Ising star of five spins with a mode that stretches one bond and shortens another

With Pauli matrices X, Y, Z, and no cut-off on the quanta, whose energy is the unit,
H = h + a†a + gV(a + a†), g = 0.4,
h = 0.25(X₁ + X₂ + X₃ + X₄ + X₅) − 0.25(Z₁Z₂ + Z₁Z₃ + Z₁Z₄ + Z₁Z₅),
V = −Z₁Z₂ + Z₁Z₅.
Enclose the lowest energy E.

Bounds are rounded outwards (lower ones down, upper ones up). Gaps come from the printed numbers.

h has the lowest level −1.5196. With |A|² = A†A, dropping |a + gV|² leaves h − 0.16V² ≥ −1.838, where
V² = 2 − 2Z₂Z₅.
The bound ignores the commutators
C = [h, V] = 0.5i(Y₁Z₂ + Z₁Y₂ − Y₁Z₅ − Z₁Y₅),
D = [V, C] = −2X₁ − X₂ − X₅ + 2X₁Z₂Z₅,
C†C = 1 + 0.5(X₁X₂ + X₁X₅ − Y₂Y₅ − Z₂Z₅).

Eigenstates have ⟨[H, Va]⟩ = ⟨(C − V)a − gV²⟩ = 0. Adding cg times this and its adjoint turns the square into |a + g(1 − c)V − gcC|², and leaves h − g²[(1 + c²)V² − c(1 − c)D + c²C†C]. Its lowest level, a lower bound on E for any c, is at least −1.777 at c = 0.15, −1.770 at 0.2, −1.769 at 0.25, −1.775 at 0.3 and −1.805 at 0.4 (near the best of eleven values tried, 20 ms in all). For c = 0.25 the operator is
h − 0.17V² + 0.03D − 0.01C†C = −0.35 + 0.19X₁ + 0.22(X₂ + X₅) + 0.25(X₃ + X₄) − 0.005(X₁X₂ + X₁X₅ − Y₂Y₅) − 0.25(Z₁Z₂ + Z₁Z₃ + Z₁Z₄ + Z₁Z₅) + 0.345Z₂Z₅ + 0.06X₁Z₂Z₅.

The adiabatic bound works with the coordinate q = (a + a†)/2 instead. The zero-point energy of an oscillator of frequency κ gives a†a ≥ (1 − κ²)q² − (1 − κ)/2, and what is left can be minimized at each q. The lowest level of h + 0.8qV is concave in q, so it lies above its chords, and its slope is at most 1.6 in size. At q = 0, ±0.2, …, ±1 it is at least −1.52, −1.555, −1.673, −1.877, −2.136, −2.421. With κ = 0.4 the worst piece is −0.996 − 1.425q + 0.84q² − 0.3, at q ≈ 0.848, so E ≥ −1.901. A finer and wider grid gives −1.899 at κ = 0.4, and a coherent state at q = 0 gives E ≤ −1.519.

Ritz gives −1.640 with 1 quantum, −1.681 with 2 and −1.69404 with 4. From below, E ≥ x if every 32×32 pivot Fₙ = h + n − x − (n + 1)g²VFₙ₊₁⁻¹V is positive, where a completed square shows Fₙ ≥ n/2 for large n. With that and Ritz at 15 quanta, E is in [−1.6944069, −1.6944068] (70 ms). Relative to the shift from h's level (≈ 0.175) the gaps are 82% (square), 43% (commutator) and 117% (adiabatic).

uncertified means | h | V² | D | C†C
lowest level at c = 0 | −1.41 | 2.69 | 3.85 | 1.63
at c = 0.25 | −1.41 | 2.66 | 3.60 | 1.58
Ritz state, with ⟨a†a⟩ ≈ 0.21 | −1.34 | 2.48 | 2.70 | 1.63

As g varies, with the lower bounds on the left:
g | square | commutator (c) | adiabatic (κ) | E | coherent state
0.1 | −1.533 | −1.530 (0.25) | −1.540 (0.96) | [−1.527, −1.526] | −1.519
0.2 | −1.578 | −1.563 (0.25) | −1.595 (0.85) | [−1.549, −1.548] | −1.519
0.3 | −1.670 | −1.634 (0.25) | −1.695 (0.65) | [−1.596, −1.595] | −1.519
0.4 | −1.838 | −1.769 (0.25) | −1.899 (0.4) | [−1.695, −1.694] | −1.519
0.6 | −2.483 | −2.346 (0.2) | −2.663 (0.15) | [−2.246, −2.245] | −2.205
0.8 | −3.531 | −3.372 (0.1) | −3.775 (0.1) | [−3.305, −3.304] | −3.298